A particle in a polyiamond of 45 triangles

▲A ▼B ▲C ▼D ▲E ▼F ▲G ▼H ·· ·· ·· ··
▼I ▲J ▼K ▲L ▼M ▲N ▼O ▲P ▼Q ▲R ·· ··
▲S ▼T ▲U ▼V ▲W ▼X ▲Y ▼Z ▲a ▼b ▲c ▼d
▼e ▲f ▼g ▲h ▼i ▲j ▼k ▲l ▼m ·· ·· ··
·· ▼n ·· ▼o ▲p ▼q ▲r ▼s ·· ·· ·· ··

These equilateral triangles of side 1 are joined along their common edges. Bound the lowest eigenvalue λ₁ of the continuum −∇² with hard walls. Where is the particle?

Bounds are rounded outwards (lower ones down, upper ones up), and the tabulated levels μ are rounded down. Gaps come from the printed bounds.

The area is 45√3/4, so Faber–Krahn gives λ₁ ≥ 0.9324. Along the three lattice directions, chord lengths ℓ are at most (6, 5, 5) in U, V, W and X; (5, 5, 5) in L, M, N, g, h and i; (6, 5, 4) in T and Y. Each chord costs at least π²/ℓ², |∇ψ|² is 2/3 of the three squared derivatives' sum, and no triangle, listed or not, has a smaller Σ1/ℓ² than the first, so λ₁ ≥ (2π²/3)(1/36 + 1/25 + 1/25) ≥ 0.7091.

Crouzeix–Raviart functions are linear on each triangle and match only at edge midpoints. Their lowest level μ obeys μu = 16u − 4s, where s sums u over the other edges of an edge's two triangles. By Collatz–Wielandt, the largest s/u for any positive u on the 57 inner edges bounds μ from below:

edge | u | s | s/u ≤
AB | 9 | 10 + 22 = 32 | 3.556
AI | 10 | 9 + 28 = 37 | 3.700
BC | 22 | 9 + 27 + 45 = 81 | 3.682
CD | 27 | 22 + 45 + 32 = 99 | 3.667
CK | 45 | 22 + 27 + 50 + 70 = 169 | 3.756
DE | 32 | 27 + 32 + 60 = 119 | 3.719
EF | 32 | 32 + 60 + 27 = 119 | 3.719
EM | 60 | 32 + 32 + 80 + 81 = 225 | 3.750
FG | 27 | 32 + 20 + 47 = 99 | 3.667
GH | 20 | 27 + 47 = 74 | 3.700
GO | 47 | 27 + 20 + 73 + 56 = 176 | 3.745
IJ | 28 | 10 + 50 + 45 = 105 | 3.750
JK | 50 | 45 + 28 + 45 + 70 = 188 | 3.760
JT | 45 | 28 + 50 + 32 + 59 = 169 | 3.756
KL | 70 | 45 + 50 + 80 + 87 = 262 | 3.743
LM | 80 | 60 + 70 + 87 + 81 = 298 | 3.725
LV | 87 | 70 + 80 + 81 + 94 = 325 | 3.736
MN | 81 | 60 + 80 + 73 + 90 = 303 | 3.741
NO | 73 | 47 + 81 + 90 + 56 = 274 | 3.754
NX | 90 | 81 + 73 + 96 + 88 = 338 | 3.756
OP | 56 | 47 + 73 + 34 + 56 = 210 | 3.750
PQ | 34 | 56 + 56 + 14 = 126 | 3.706
PZ | 56 | 56 + 34 + 71 + 49 = 210 | 3.750
QR | 14 | 34 + 15 = 49 | 3.500
Rb | 15 | 14 + 28 + 13 = 55 | 3.667
ST | 32 | 45 + 14 + 59 = 118 | 3.688
Se | 14 | 32 + 19 = 51 | 3.643
TU | 59 | 45 + 32 + 81 + 63 = 221 | 3.746
UV | 81 | 87 + 59 + 63 + 94 = 303 | 3.741
Ug | 63 | 59 + 81 + 41 + 56 = 237 | 3.762
VW | 94 | 87 + 81 + 96 + 88 = 352 | 3.745
WX | 96 | 90 + 94 + 88 + 88 = 360 | 3.750
Wi | 88 | 94 + 96 + 68 + 73 = 331 | 3.762
XY | 88 | 90 + 96 + 71 + 74 = 331 | 3.762
YZ | 71 | 56 + 88 + 74 + 49 = 267 | 3.761
Yk | 74 | 88 + 71 + 67 + 52 = 278 | 3.757
Za | 49 | 56 + 71 + 28 + 28 = 183 | 3.735
ab | 28 | 15 + 49 + 28 + 13 = 105 | 3.750
am | 28 | 49 + 28 + 28 = 105 | 3.750
bc | 13 | 15 + 28 + 4 = 47 | 3.616
cd | 4 | 13 | 3.250
ef | 19 | 14 + 41 + 16 = 71 | 3.737
fg | 41 | 63 + 19 + 16 + 56 = 154 | 3.757
fn | 16 | 19 + 41 = 60 | 3.750
gh | 56 | 63 + 41 + 68 + 38 = 210 | 3.750
hi | 68 | 88 + 56 + 38 + 73 = 255 | 3.750
ho | 38 | 56 + 68 + 17 = 141 | 3.711
ij | 73 | 88 + 68 + 67 + 51 = 274 | 3.754
jk | 67 | 74 + 73 + 51 + 52 = 250 | 3.732
jq | 51 | 73 + 67 + 25 + 24 = 189 | 3.706
kl | 52 | 74 + 67 + 28 + 25 = 194 | 3.731
lm | 28 | 28 + 52 + 25 = 105 | 3.750
ls | 25 | 52 + 28 + 14 = 94 | 3.760
op | 17 | 38 + 25 = 63 | 3.706
pq | 25 | 51 + 17 + 24 = 92 | 3.680
qr | 24 | 51 + 25 + 14 = 90 | 3.750
rs | 14 | 25 + 24 = 49 | 3.500

So μ ≥ 16 − 4×79/21 = 20/21, from Ug. Liu's bound 1/λ₁ ≤ 1/μ + (0.1893h)² allows for what such functions miss on triangles of side h. With h = 1 it gives λ₁ ≥ 0.9209. From above, take a continuous piecewise linear ψ with these values on the lattice with h = 1/2, where dots lie on the wall:

     ·   ·   ·   ·   ·   ·   ·   ·   ·
   ·   2   4   5   6   6   5   2   ·
 ·   2   6   9  11  12  11   7   ·   ·   ·
   ·   5  10  14  16  16  14   9   5   3   ·
     ·   8  14  18  19  18  15  11   6   3   ·   ·   ·
   ·   5  11  16  19  20  18  14   9   5   1   0   ·
 ·   3   7  12  16  18  18  16  11   6   ·   ·   ·
   ·   3   6  10  13  15  14  11   6   ·
     ·   2   ·   7  10  10   9   5   ·
       ·   ·   ·   4   5   5   3   ·
         ·       ·   ·   ·   ·   ·

With Σψ² = 8141 and Σψψ′ = 22691 over neighbouring pairs, λ₁ ≤ 32(24423 − 22691)/(24423 + 22691) ≤ 1.177. On finer meshes, the same two methods give:

h | edges | μ | lower | upper | gap/upper | time
1/2 | 249 | 1.0773 | 1.067 | 1.167 | 8.6% | 30 ms
1/4 | 1038 | 1.099 | 1.096 | 1.133 | 3.3% | 40 ms
1/8 | 4236 | 1.108 | 1.107 | 1.122 | 1.3% | 0.1 s
1/16 | 17112 | 1.1118 | 1.1116 | 1.1171 | 0.49% | 1.6 s (also bounding λ₂ to λ₅)

Given λ₂ ≥ 2.49 from the last mesh, Lehmann–Goerisch with 3077 quartic functions narrows this to 1.114340 ≤ λ₁ ≤ 1.114363.

From the largest down, the probabilities in the best trial state, and in brackets those of the Crouzeix–Raviart eigenvector at h = 1 (both uncertified), are W 8.8% (8.4%), X 8.6% (8.2%), V 7.5% (7.3%), N 6.5% (6.4%), Y 6.2% (5.9%), L 6.1% (5.9%), i 6.0% (5.7%), M 5.4% (5.2%), k 4.4% (4.0%), U 4.3% (4.5%), j 4.2% (3.9%), Z 3.4% (3.4%) and the other 33 together 28.6% (31.2%).